Exactly solvable pieces for the spin-1 Heisenberg model on a planar tiling (4.6²; 6².8), J = (1, 3/4, 3/4, 1)

Spins 1 sit on an infinite planar tiling with the polygons (4.6²; 6².8) around its vertices. Its 2D cell has twelve sites (A1 to A4, B1 to B4, C1 to C4), and B1(0,−1) is B1 shifted by (0,−1) cells. Each cell's 18 bonds form four symmetry classes:
class 1, J₁ = 1: A1–B1, A1–B2, A2–B1(0,−1), A2–B4, A3–B3, A3–B4(−1,1), A4–B2(−1,0), A4–B3 (making octagons)
class 2, J₂ = 3/4: C1–C2, C1–C3, C2–C4, C3–C4 (making squares)
class 3, J₃ = 3/4: B1–B3, B2–B4 (making dimers)
class 4, J₄ = 1: A1–C1, A2–C2, A3–C4(0,1), A4–C3 (making dimers)
H = Σ J Sᵢ·Sⱼ counts each bond once, with ħ = 1. Bound the ground-state energy per site, e.

Decimal bounds are rounded outwards (lower ones down, upper ones up). Gaps and percentages come from the printed numbers.

Let cₖ be the mean of ⟨S·S⟩ over class k. The classes have 2/3, 1/3, 1/6 and 1/3 bonds per site, so e = (2/3)c₁ + (1/4)c₂ + (1/8)c₃ + (1/3)c₄. An operator inequality on a small piece, averaged over its symmetry copies, constrains c₁, c₂, c₃ and c₄ in any state. Minimizing e under such constraints gives a lower bound. A piece's sites are numbered as listed, and a sum of spins shares its letter with its quantum number.

Single bonds allow −2 ≤ c₁, c₂, c₃, c₄ ≤ 1, so e ≥ −11/4, with the optimum c = (−2, −2, −2, −2).

Stars.
(a) On the three-arm star {A1, B1, B2, C1}, K = S₂+S₃+S₄ and T = S₁+K give S₁·K = (1/2)T(T+1) − (1/2)K(K+1) − 1, with minimum −4 at (K, T) = (3, 2) (next −3 at (2, 1), then −2 at (1, 0)). Its bonds 1–2, 1–3 (class 1) and 1–4 (class 4) give 2c₁ + c₄ ≥ −4, which the last optimum's −6 violates.
(b) The three-arm star {B1, A1, B3, A2(0,1)} has the levels of (a). Its bonds 1–2, 1–4 (class 1) and 1–3 (class 3) give 2c₁ + c₃ ≥ −4, which the last optimum's −6 violates.
(c) The three-arm star {C1, A1, C2, C3} has the levels of (a). Its bonds 1–3, 1–4 (class 2) and 1–2 (class 4) give 2c₂ + c₄ ≥ −4, which the last optimum's −6 violates.
By (a), (b) and (c), e = (5/24)(2c₁ + c₄) + (1/8)(2c₁ + c₃) + (1/8)(2c₂ + c₄) ≥ −5/6 − 1/2 − 1/2 = −11/6, now at c = (−1, −1, −2, −2).

Complete multipartite pieces.
(d) On the square {C1, C4, C2, C3} (opposite corners first), K = S₁+S₂, L = S₃+S₄ and T = K+L give K·L = (1/2)T(T+1) − (1/2)L(L+1) − (1/2)K(K+1), with minimum −6 at (K, L, T) = (2, 2, 0) (next −5 at (2, 2, 1)). Its four bonds of class 2 give 4c₂ ≥ −6, which the last optimum's −4 satisfies.
They gain nothing, as c = (−1, −1, −2, −2) still satisfies the one inequality kept for these pieces.

Trial states give upper bounds.
Put A2, A3, A4, B1, B2, C1 and C4 down and A1, B3, B4, C2 and C3 up, reversing with each step along the first or second axis. Then 8 of 8, 4 of 4, 2 of 2 and 4 of 4 bonds are antiparallel, so c = (−1, −1, −1, −1) and e ≤ −11/8 = −1.375.
On each antiparallel bond, with i up and j down, now apply exp(−2iθ SˣᵢSʸⱼ), and write s = sin θ, u = cos θ. These gates commute, and a partner of spin S shortens a site's mean spin by u^(2S). Summing 2S over a site's partners gives m = 6. With g = uᵐ⁻¹, a gated bond's ⟨S·S⟩ is multiplied by gᵢgⱼ + s(gᵢ + gⱼ):
  c₁ = −u¹⁰ − 2su⁵
  c₂ = −u¹⁰ − 2su⁵
  c₃ = −u¹⁰ − 2su⁵
  c₄ = −u¹⁰ − 2su⁵
At s = 0.18, c ≈ (−1.1797, −1.1797, −1.1797, −1.1797) and e ≤ −1.6220.

Each row keeps the pieces above it, except in the last column. Gaps run from the exact fractions above to the −1.6220 of the gated state, relative to its magnitude.
pieces added | inequalities kept for these pieces (the strongest for each left side) | e ≥ | gap | e ≥ from these and single bonds
single bonds | 8 | −2.7500 | 70% | −2.7500
stars | 8 | −1.8334 | 13% | −1.8334
complete multipartite pieces | 1 | −1.8334 | 13% | −2.6250
The last column also rests on:
  for complete multipartite pieces, e = (2/3)c₁ + (1/8)c₃ + (1/3)c₄ + (1/16)(4c₂) ≥ −4/3 − 1/4 − 2/3 − 3/8 = −21/8
Of the inequalities kept in all rows together, five aren't printed above, as no bound in the table needs them.

So −1.8334 ≤ e ≤ −1.6220. The gated state leaves slack 0.4609 in (a), 0.4609 in (b) and 0.4609 in (c). Multiplied by 5/24, 1/8 and 1/8, that is 45.4%, 27.3% and 27.3% of the gap of 0.2114. With e ≤ −1.6220, the inequalities above force c₁ ≤ −0.683; −1.500 ≤ c₂ ≤ −0.154; c₃ ≤ 0.691; c₄ ≤ 0.259.

Varying J₄ alone also uses:
  2c₁ ≥ −3, from equal weights on the two-arm star {A1, B1, B2}
The bound is then a broken line:
J₄ | optimal c | e ≥
0 to 1 | (−3/2, −3/2, −1, −1) | −3/2 − (1/3)J₄
1 to 2 | (−1, −1, −2, −2) | −7/6 − (2/3)J₄